Bounds on the spin states of a dimer of face-sharing t₂g ions with four electrons

The cluster has six orbitals and four electrons, with model parameters in eV:
- ions A and B: orbitals a, e and e′ at ε = 0, with e and e′ raised by 0.5; U = 4, J = 0.8
Each atom has Σ εᵢnᵢ + U Σ nᵢ↑nᵢ↓, plus Kanamori's (U − 5J/2)nᵢnⱼ − 2J Sᵢ·Sⱼ + J(c†ᵢ↑c†ᵢ↓cⱼ↓cⱼ↑ + h.c.) for each pair of its orbitals. The hopping −t Σσ (c†ᵢσ cⱼσ + h.c.) has t = 0.8 for A(a)–B(a); t = −0.2 for A(e)–B(e) and A(e′)–B(e′).

E(S) is this finite model's lowest energy with total spin S, measured from 4.2 eV, the rounded minimum without hopping. Which spin is lowest, and how much of the Hilbert space does a proof need?

Bounds are rounded outwards (lower ones down, upper ones up, after a tiny safety margin that can shift even round values). Differences and percentages come from the printed numbers.

Write n(s) for an atom with n electrons and spin s. The atomic multiplets used below are
- A and B: 0(0) at 0; 1(1/2) at 0 and 0.5; 2(1) at 2.1 and 2.6; 2(0) at 3.454, 3.7, 4.2 and 6.346; 3(3/2) at 5.8; 3(1/2) at 8.057, 8.2, 9.8 and 9.943; 4(1) at 14.6

Sort the states of spin S into classes by the multiplet on each atom, merging classes that differ by a symmetry of the bond pattern. If a state's parts have lengths xₖ, then ⟨H⟩ ≥ Σ fₖxₖ² − 2Σ τₖₗxₖxₗ, where fₖ is class k's atomic energy and τₖₗ, for l < k, is the norm of the hopping between two classes. So this comparison matrix's lowest eigenvalue bounds E(S) from below. H also conserves the parity of the electron count in each of {A(a), B(a)}, {A(e), B(e)} and {A(e′), B(e′)}, so each parity sector can have its own matrix, and E(S) is at least the least of their bounds. Numerically a lowest state lies in (even, even, even) for S = 0 and (even, odd, odd) for S = 1 and 2. There the matrix has 16 classes for S = 0, 10 classes for S = 1 and two classes for S = 2, of which the table lists the main ones.

class | A B | f | τ to earlier rows, S = 0 | τ to earlier rows, S = 1 | τ to earlier rows, S = 2 | x² at the bound, S = 0 | true weight
1 | 2(1) 2(1) | 0 | – | – | – | 0.893 | 0.911
2 | 2(1) 2(1) | 1 | – | no such state | no such state | 0.005 | <10⁻⁵
3 | 2(1) 2(0) | 1.6 | no such state | – | no such state | – | –
4 | 3(3/2) 1(1/2) | 1.6 | no such state | 0.231 to 1, 0.231 to 3 | 0.400 to 1 | – | –
5 | 2(1) 2(0) | 1.854 | no such state | 0.832 to 4 | no such state | – | –
6 | 2(0) 2(0) | 2.708 | – | no such state | no such state | 0.0008 | <10⁻⁵
7 | 2(0) 2(0) | 3.2 | – | no such state | no such state | 0.005 | 0.004
8 | 2(0) 2(0) | 3.454 | – | no such state | no such state | 0.002 | 0.002
9 | 3(1/2) 1(1/2) | 4 | 0.346 to 1, 0.200 to 7, 1.02 to 8 | 0.283 to 1, 0.327 to 3, 0.588 to 5 | no such state | 0.009 | 0.008
10 | 3(1/2) 1(1/2) | 4.357 | 1.21 to 1, 0.237 to 2, 0.163 to 6, 0.700 to 7, 0.307 to 8 | 0.990 to 1, 0.990 to 3, 0.307 to 5 | no such state | 0.067 | 0.065
11 | 2(1) 2(0) | 4.746 | no such state | 0.401 to 4, 0.284 to 9, 0.107 to 10 | no such state | – | –
12 | 3(1/2) 1(1/2) | 5.6 | 0.346 to 1, 0.626 to 6, 0.200 to 7 | no such state | no such state | 0.004 | <10⁻⁵
13 | 3(1/2) 1(1/2) | 6.243 | 0.672 to 1, 0.428 to 2, 0.0292 to 6, 0.388 to 7, 0.123 to 8 | 0.548 to 1, 0.548 to 3, 0.123 to 5, 0.375 to 11 | no such state | 0.012 | 0.010
14 | 4(1) 0(0) | 10.4 | no such state | 0.924 to 4, 0.653 to 9, 0.247 to 10, 0.137 to 13 | no such state | – | –
the rest | … | … | … | … | … | 0.002 | 0.0003

With their entries unrounded, the whole matrices' lowest eigenvalues are at least −0.468, −0.402 and −0.095. Next, keep all states below a cut in f. Alone they give an upper bound. Keeping their coupling to the rest, whose own block is replaced by floors from its comparison matrix, gives a lower bound. For S = 0 the cuts keep 8, 14, 76 and 93 of 105 states. The last row is a verified diagonalization, and the others took 0.2 s in all.

method | E(0) | E(1) | E(2)
classes by charge alone | ≥ −0.712 | ≥ −1.188 | ≥ −0.481
classes by multiplet | ≥ −0.470 | ≥ −0.423 | ≥ −0.095
classes by multiplet and parity | ≥ −0.468 | ≥ −0.402 | ≥ −0.095
cut at 1 eV | [−0.468, 0.001] | [−0.402, 0.001] | [−0.095, 0.001]
cut at 3 eV | [−0.468, 0.001] | [−0.373, −0.042] | [−0.095, −0.094]
cut at 6 eV | [−0.429, −0.356] | [−0.371, −0.305] | [−0.095, −0.094]
cut at 10 eV | [−0.428, −0.424] | [−0.371, −0.362] | [−0.095, −0.094]
all states | [−0.4275, −0.4274] | [−0.3704, −0.3703] | [−0.0945, −0.0944]

For S = 0 the multiplet bound in the sector shown misses the last row's upper end by 0.0406 eV, or 9.5% of |E(0)|, which measures the gain from hopping. Making the true state's couplings between classes all negative changes nothing, so the slack comes from its parts not attaining the norms and floors. The ground state is a singlet, and the triplet is 57.0 to 57.2 meV higher. Given its upper bound, the rows down to classes by multiplet already exclude the other spins shown. Successive intervals from S = 0 are in the ratio 1 : 4.83, where a Heisenberg coupling gives 1 : 2 and pure double exchange gives equal ones.

With every hopping scaled, the bound by multiplet and parity and a numerical eigenvector give these brackets.

factor | E(0) | E(1) | E(2) | width/|E(0)|
0.25 | [−0.0289, −0.0274] | [−0.02072, −0.01981] | [−0.00623, −0.00622] | 5.5%
0.5 | [−0.1161, −0.1091] | [−0.0868, −0.0822] | [−0.02463, −0.02462] | 6.4%
1.5 | [−1.041, −0.925] | [−1.003, −0.911] | [−0.40001, −0.39999] | 13%
2 | [−1.789, −1.562] | [−1.800, −1.637] | [−0.85407, −0.85406] | 15%